BH₄⁸⁺ as an even chain of five, lowest π state: a lower bound from the local energy of a combination of Slater functions

An electron moves around these fixed nuclei, with positions (x, y, z) in bohr:
  1: charge 5 at (0, 0, −0.062)
  2: charge 1 at (0, 0, 0.738)
  3: charge 1 at (0, 0, 1.538)
  4: charge 1 at (0, 0, 2.338)
  5: charge 1 at (0, 0, 3.138)
E is the lowest level that is odd in x. In atomic units, without the constant repulsion between the nuclei, H = −∇²/2 + V, where V is the sum over the nuclei of −(charge)/(distance from the nucleus). The lowest such state is χ = x times a positive function, as it has no nodes beyond those that its symmetry forces. Since ∇²χ = 0, ∇²(χf) = χΔf, where Δf = ∇²f + 2∇χ·∇f/χ.
A variational calculation with many Gaussians gives E ≈ −5.431 (computed). The task is to prove a lower bound without a basis set.

Terms that are alike share a coefficient, and are written as sums:
  Σ is over all the nuclei
  Σ_A is over nucleus 1
  Σ_B is over nucleus 2
  Σ_C is over nucleus 3
  Σ_D is over nucleus 4
  Σ_K is over the pair (1, 2), 0.80 apart
  Σ_L is over the pair (2, 3), 0.80 apart
  Σ_N is over the pair (4, 5), 0.80 apart
Inside a sum, a is the electron's distance from the first nucleus and b from the second. So |∇a| = 1 and Δa = 4/a, and c = ∇a·∇b is the cosine of the angle between the directions to the two nuclei. Also r² = x² + y² + z².

For a positive function P, which may have cusps but no kink across a surface, the local energy of φ = χP is
  W = Hφ/φ = V − ΔP/(2P).
For any state ψ of this symmetry, integration by parts gives ⟨ψ|H − W|ψ⟩ = ∫|∇ψ − ψ∇φ/φ|²/2 ≥ 0, so E ≥ inf W (Barta's inequality). If P is a linear combination of fixed functions, W ≥ a given bound is one linear constraint on the coefficients for each point, so the best bound comes from linear programs, and needs no integrals. Only a few constraints are active. Adding a multiple of f to P changes W at the rate ((V − W)f − Δf/2)/P. The sum of these rates, weighted by the active constraints' Lagrange multipliers, is the rate at which the best bound starts to change, so it gives the coefficient's sign. The exception is an f that outgrows P far away, as a negative coefficient would then make P negative. Limits are for ε → 0⁺. Where W diverges, the constraint is that its leading coefficient is not negative, and the rates are those of that coefficient. The rates use the printed coefficients. Multipliers and optimized values are only computed. The multipliers add up to 1, apart from those where W diverges, and negligible ones are left out. “Proved” means that P > 0 and W ≥ the bound were verified for all configurations by interval arithmetic on boxes, with 1/r as a coordinate far away, and with each pole bounded through its coefficient. Proved bounds are rounded down, and the gaps and their percentages come from the bounds and E as printed.

Far away, W tends to −k²/2 if P falls off as exp(−kr), so the bound can only approach E if k ≤ √(−2E) ≈ 3.30. Start with equal orbitals on all the nuclei, P = Σ(exp(−2.8a)). At a nucleus, W has a pole with coefficient 5.6/P minus the charge. For one nucleus of each kind:
  nucleus 1: P ≈ 1.119, coefficient 0.004
  nucleus 2: P ≈ 1.225, coefficient 3.571
  nucleus 3: P ≈ 1.236, coefficient 3.531
  nucleus 4: P ≈ 1.225, coefficient 3.571
  nucleus 5: P ≈ 1.119, coefficient 4.004
No pole is negative, and E ≥ −9.3 is proved, which leaves a gap of 3.9 to the computed E. W is lowest at (0, 0, 0.11), 0.17 from nucleus 1, which is constraint (1).

Each new term comes from a scan of simple ones, with exponents and constants sized from the variational calculation. Every candidate in turn is added, with all the coefficients roughly optimized, and is set aside if that fails or makes them very large. One of the rest is picked by how close its bound comes to the computed E, with a penalty for a long formula. The other candidates shown are sampled afterwards, favouring those that gain, but leaving out any that beat it or nearly tie. Pairs of the candidates shown are tried too, though some may be skipped. A pair is kept only if it looks clearly better than those tried that include the term picked and have no tiny coefficient. The search also tries dropping a term that it added earlier. These tries are reported only when they are adopted.

Round 1. About 150 candidates are tried for a term βf, including these:
  f = Σ_C(a exp(−4a)), Δf = Σ_C((4/a − 24 + 16a) exp(−4a)).
  f = Σ_K(exp(−2.8a)/(2 + b)), Δf = Σ_K((−11.2/(a(2 + b)) + 7.84/(2 + b) − 4/(b(2 + b)²) + 5.6c/(2 + b)² + 2/(2 + b)³) exp(−2.8a)).
  f = Σ_N(exp(−1.4a − 2.8b)), Δf = Σ_N((−5.6/a − 11.2/b + 1.96(5 + 4c)) exp(−1.4a − 2.8b)).
  f = Σ_D(a² exp(−4a)), Δf = Σ_D((10 − 32a + 16a²) exp(−4a)).
With all the coefficients optimized again:
  f | rate at (1) | best β | bound
  Σ_C(a exp(−4a)) | −0.14 | −3.9 | −8.7
  Σ_K(exp(−2.8a)/(2 + b)) | 2.3 | 9.2 | −6.0
  Σ_N(exp(−1.4a − 2.8b)) | −0.00032 | no gain (meaning under about 1% of what is left to gain)
  Σ_D(a² exp(−4a)) | −0.020 | −4.7 | −9.2
Keep Σ_K(exp(−2.8a)/(2 + b)), so that P = Σ(exp(−2.8a)) + β Σ_K(exp(−2.8a)/(2 + b)).
With β = 9, E ≥ −5.97 is proved, which leaves a gap of 0.54.
At the optimum, the active constraint is:
  (1) (0.8, 0, 0.5), 0.83 from nucleus 2: multiplier 1

Round 2. About 150 candidates are tried for a term γf, including these:
  f = Σ_K(exp(−1.4a − 1.4b)/(a + b)), Δf = Σ_K((−5.6/(a(a + b)) − 5.6/(b(a + b)) + 3.92(1 + c)/(a + b) − 4/(a(a + b)²) − 4/(b(a + b)²) + 5.6(1 + c)/(a + b)² + 4(1 + c)/(a + b)³) exp(−1.4a − 1.4b)).
  f = Σ_K(ab exp(−2a − 2b)), Δf = Σ_K((4a/b + 4b/a − 12a − 12b + 2c + 8ab − 4ac − 4bc + 8abc) exp(−2a − 2b)).
  f = Σ_K((b² − a²) exp(−4b)), Δf = Σ_K((16a²/b − 32b − 16a² + 16ac + 16b²) exp(−4b)).
  f = Σ_K((b − a) exp(−2.8b)), Δf = Σ_K((−4/a + 4/b − 16.8 + 11.2a/b − 7.84a + 7.84b + 5.6c) exp(−2.8b)).
  f = Σ_N((a + b)² exp(−1.4a − 1.4b)), Δf = Σ_N((8(a + b)/a − 5.6(a + b)²/a + 8(a + b)/b − 5.6(a + b)²/b + 4(1 + c) − 11.2(1 + c)(a + b) + 3.92(1 + c)(a + b)²) exp(−1.4a − 1.4b)). It outgrows P far away, so γ ≥ 0.
  f = Σ_K((a − b)² exp(−1.4a − 1.4b)), Δf = Σ_K((8(a − b)/a − 5.6(a − b)²/a − 8(a − b)/b − 5.6(a − b)²/b + 4(1 − c) + 3.92(1 + c)(a − b)²) exp(−1.4a − 1.4b)).
With all the coefficients optimized again:
  f | rate at (1) | best γ | bound
  Σ_K(exp(−1.4a − 1.4b)/(a + b)) | 0.0028 | no gain
  Σ_K(ab exp(−2a − 2b)) | 0.10 | 9.5 | −5.66
  Σ_K((b² − a²) exp(−4b)) | 0.17 | 0.60 | −5.85
  Σ_K((b − a) exp(−2.8b)) | 0.15 | 0.70 | −5.80
  Σ_N((a + b)² exp(−1.4a − 1.4b)) | −0.15 | no gain
  Σ_K((a − b)² exp(−1.4a − 1.4b)) | −0.13 | −1.4 | −5.76
Keep Σ_K(ab exp(−2a − 2b)), so that P = Σ(exp(−2.8a)) + β Σ_K(exp(−2.8a)/(2 + b)) + γ Σ_K(ab exp(−2a − 2b)).
With γ = 10 and β = 25, E ≥ −5.66 is proved, which leaves a gap of 0.23.
At the optimum, the active constraint is:
  (1) (0.5, 0, 0.5), 0.55 from nucleus 2: multiplier 1

Round 3. About 150 candidates are tried for a term δf, including these:
  f = Σ_B(a³ exp(−2.8a)), Δf = Σ_B((18a − 28a² + 7.84a³) exp(−2.8a)). It outgrows P far away, so δ ≥ 0.
  f = z² exp(−2.8√(0.5 + r²))/(0.5 + r²), Δf = (2/(0.5 + r²) − 25.2z²/((0.5 + r²)√(0.5 + r²)) − 18z²/(0.5 + r²)² + 7.84r²z²/(0.5 + r²)² + 14r²z²/((0.5 + r²)²√(0.5 + r²)) + 8r²z²/(0.5 + r²)³) exp(−2.8√(0.5 + r²)).
  f = Σ_K(exp(−1.4a − 2.8b)), Δf = Σ_K((−5.6/a − 11.2/b + 1.96(5 + 4c)) exp(−1.4a − 2.8b)).
  f = Σ_A(a³ exp(−2.8a)), Δf = Σ_A((18a − 28a² + 7.84a³) exp(−2.8a)). It outgrows P far away, so δ ≥ 0.
  f = Σ_L(ab exp(−2a − 2b)), Δf = Σ_L((4a/b + 4b/a − 12a − 12b + 2c + 8ab − 4ac − 4bc + 8abc) exp(−2a − 2b)).
  f = z exp(−4√(0.5 + r²)), Δf = (16r²z/(0.5 + r²) + 4r²z/((0.5 + r²)√(0.5 + r²)) − 28z/√(0.5 + r²)) exp(−4√(0.5 + r²)).
One more from the sample is left out, because its weighted sum of rates is unreliable.
With all the coefficients optimized again:
  f | rate at (1) | best δ | bound
  Σ_B(a³ exp(−2.8a)) | −0.24 | no gain
  z² exp(−2.8√(0.5 + r²))/(0.5 + r²) | 0.045 | 2.5 | −5.589
  Σ_K(exp(−1.4a − 2.8b)) | 0.13 | 0.86 | −5.573
  Σ_A(a³ exp(−2.8a)) | −0.16 | no gain
  Σ_L(ab exp(−2a − 2b)) | −0.0080 | −0.99 | −5.649
  z exp(−4√(0.5 + r²)) | 0.022 | 4.8 | −5.550
Keep z exp(−4√(0.5 + r²)), so that P = Σ(exp(−2.8a)) + β Σ_K(exp(−2.8a)/(2 + b)) + γ Σ_K(ab exp(−2a − 2b)) + δz exp(−4√(0.5 + r²)).
With δ = 4.8, γ = 9 and β = 22.5, E ≥ −5.552 is proved, which leaves a gap of 0.12.

So far, P = Σ(exp(−2.8a)) + 22.5 Σ_K(exp(−2.8a)/(2 + b)) + 9 Σ_K(ab exp(−2a − 2b)) + 4.8z exp(−4√(0.5 + r²))
gives E ≥ −5.552. The gap is 2.2% of the binding energy, −E.

The search went further, and tried other values of k. Those steps are left out, as each gained little or was not proved, but they did lead to a better bound. The best one proved is E ≥ −5.527, which leaves a gap of 0.096, and comes from
  P = Σ(exp(−2.8a)) + 26.3 Σ_K(exp(−2.8a)/(2 + b)) + 10 Σ_K(ab exp(−2a − 2b)) + 5z exp(−4√(0.5 + r²)) − 0.64 Σ_C(exp(−2.8a)/(1 + a)) − 2.7 Σ_D(a exp(−4a)).